The Al–O spin correlation in HAlO from density matrices under an energy cap

HAlO is linear, in the order H–Al–O along z. It has Al–H = 1.57 Å and Al–O = 1.60 Å. Ĥ is the Coulomb Hamiltonian of 10 electrons (12 more are frozen) in 9 orbitals: 5σ² 6σ² 7σ² 2π⁴ of Hartree–Fock (RHF) in cc-pVDZ, and the 4 virtual combinations closest to the STO-3G space. Its rounded integrals define a finite-basis problem, not the continuum one. Energies are in mEh, with totals counted from E(RHF) = −317.315 Eh. The Fock levels are 5σ −1162 (85% on O), 6σ −565 (51% on H), 7σ −445 (75% on O), 2π −397 (86% on O), 3π 228 (86% on Al), 8σ 230 (58% on Al) and 9σ 725 (68% on Al). Percentages are uncertified weights of orbitals on atoms and, below, of vectors in excitations i → a of the RHF determinant (only the largest are listed).

ψ is the lowest of 1436 ¹A₁ states (in C₂v), and A is the Al–O spin correlation, the scalar product of the valence spins on the two atoms. Operators are projected on these states. Atomic orbitals are the valence STO-3G functions, projected on the active orbitals and Löwdin-orthogonalized. Enclose ⟨A⟩ in ψ by semidefinite programs over the 570 elements of the one- and two-electron density matrices, given the electron number N, the spin S and an upper bound U on the energy. Bounds are rounded outwards. Widths are taken from the printed bounds; other table entries, intermediate steps and diagnostics use unrounded values.

On the ¹A₁ states, verified factorizations give A₋ = −6 ≤ A ≤ A₊ = 0. Every state has ⟨O†O⟩ ≥ 0 for O ~ aa (D), a†a† (Q) and a†a (G), and ⟨O†O + OO†⟩ ≥ 0 for aaa (T1) and a†aa (T2). For O ~ a†a that keep its spin and spatial symmetry, the eigenstate ψ also obeys 12 Brillouin equations ⟨[Ĥ, O]⟩ = 0 (B) and, being the lowest, stability, ⟨[O†, [Ĥ, O]]⟩ ≥ 0 (St). So ⟨A⟩ lies between the extremes of A over all density matrices that pass these tests and have ⟨Ĥ⟩ ≤ U; no gap is needed. With U = −86.00, from full CI, verified dual solutions give these intervals, whose widths are in units of 0.227, the distance from RHF's −0.701 to the uncertified true −0.928:
conditions | largest block | seconds | energy ≥ | ⟨A⟩ | width
D and occupations ≤ 2 | 21 | 0.86 | −5602 | [−9.44, 7.51] | 75
DQ | 21 | 1.1 | −664 | [−3.91, 1.04] | 22
DQG | 33 | 3.1 | −95.9 | [−1.20, −0.74] | 2.0
DQG + B | 33 | 2.7 | −95.9 | [−1.17, −0.75] | 1.9
DQG + T1 + T2 | 245 | 110 | −86.55 | [−0.982, −0.883] | 0.44
DQG + T1 + T2 + B | 245 | 100 | −86.55 | [−0.976, −0.889] | 0.38

B removes 8.7% of the DQG width. It cannot raise the energy bound, since the relaxed set is closed under orbital rotations. T1 and T2 take the distance from that bound to U from 9.9 to 0.55, for which a square-root law predicts a width of 0.46×√(0.55/9.9) ≈ 0.11; it is 0.099. Keeping occupations between 0 and 2, DQG + B gives [−1.21, −0.71] without D, [−1.32, −0.67] without Q and [−3.87, 1.03] without G.

On states of this N and S, with the squares O†O sorted by O's spin, the DQG certificates read, with rounded multipliers, A + 1.20 ⪰ 0.0122(U − Ĥ) + squares, whose mean in ψ includes 55% from singlet G, 22% from triplet G and 12% from singlet Q; and −0.74 − A ⪰ 0.0105(U − Ĥ) + squares, whose mean in ψ includes 50% from singlet G, 27% from triplet G and 13% from singlet Q. DQG's extreme one-electron density matrices (uncertified) differ most in:
element | at the minimum | in ψ | at the maximum
2π–3π | 0.128 | 0.063 | −0.0001
7σ–8σ | −0.022 | 0.0005 | 0.034
3π (one orbital) | 0.085 | 0.042 | 0.035
2π (one orbital) | 1.919 | 1.959 | 1.966
The minimum has |⟨[Ĥ, O]⟩| = 86 for the rotation of 2π into 3π, and a violated doublet T2 condition, led by a†(6σ) a(6σ) a(8σ). The maximum has |⟨[Ĥ, O]⟩| = 69 for the rotation of 2π into 3π, and a violated doublet T2 condition, led by a†(6σ) a(6σ) a(8σ).

Looser caps give these intervals, beside the extremes over genuine states under the same cap:
cap U | all ¹A₁ states (uncertified) | DQG | DQG + B | DQG + B + St
none | – | [A₋, 0.19] | [−5.59, 0.19] | [−5.49, 0.19]
0 (RHF) | [−1.64, −0.43] | [−1.75, −0.37] | [−1.62, −0.40] | [−1.62, −0.40]
−77.7 (CISD) | [−1.13, −0.75] | [−1.29, −0.66] | [−1.24, −0.69] | [−1.24, −0.69]
−86.00 (full CI) | [−0.9334, −0.9234] | [−1.20, −0.74] | [−1.17, −0.75] | [−1.17, −0.75]

The RHF value, −0.7005, is first excluded by DQG, and DQG + T1 + T2 + B proves that correlation in this space lowers ⟨A⟩ by 0.188 to 0.276. ⟨A⟩ is negative, as DQG is the first to prove.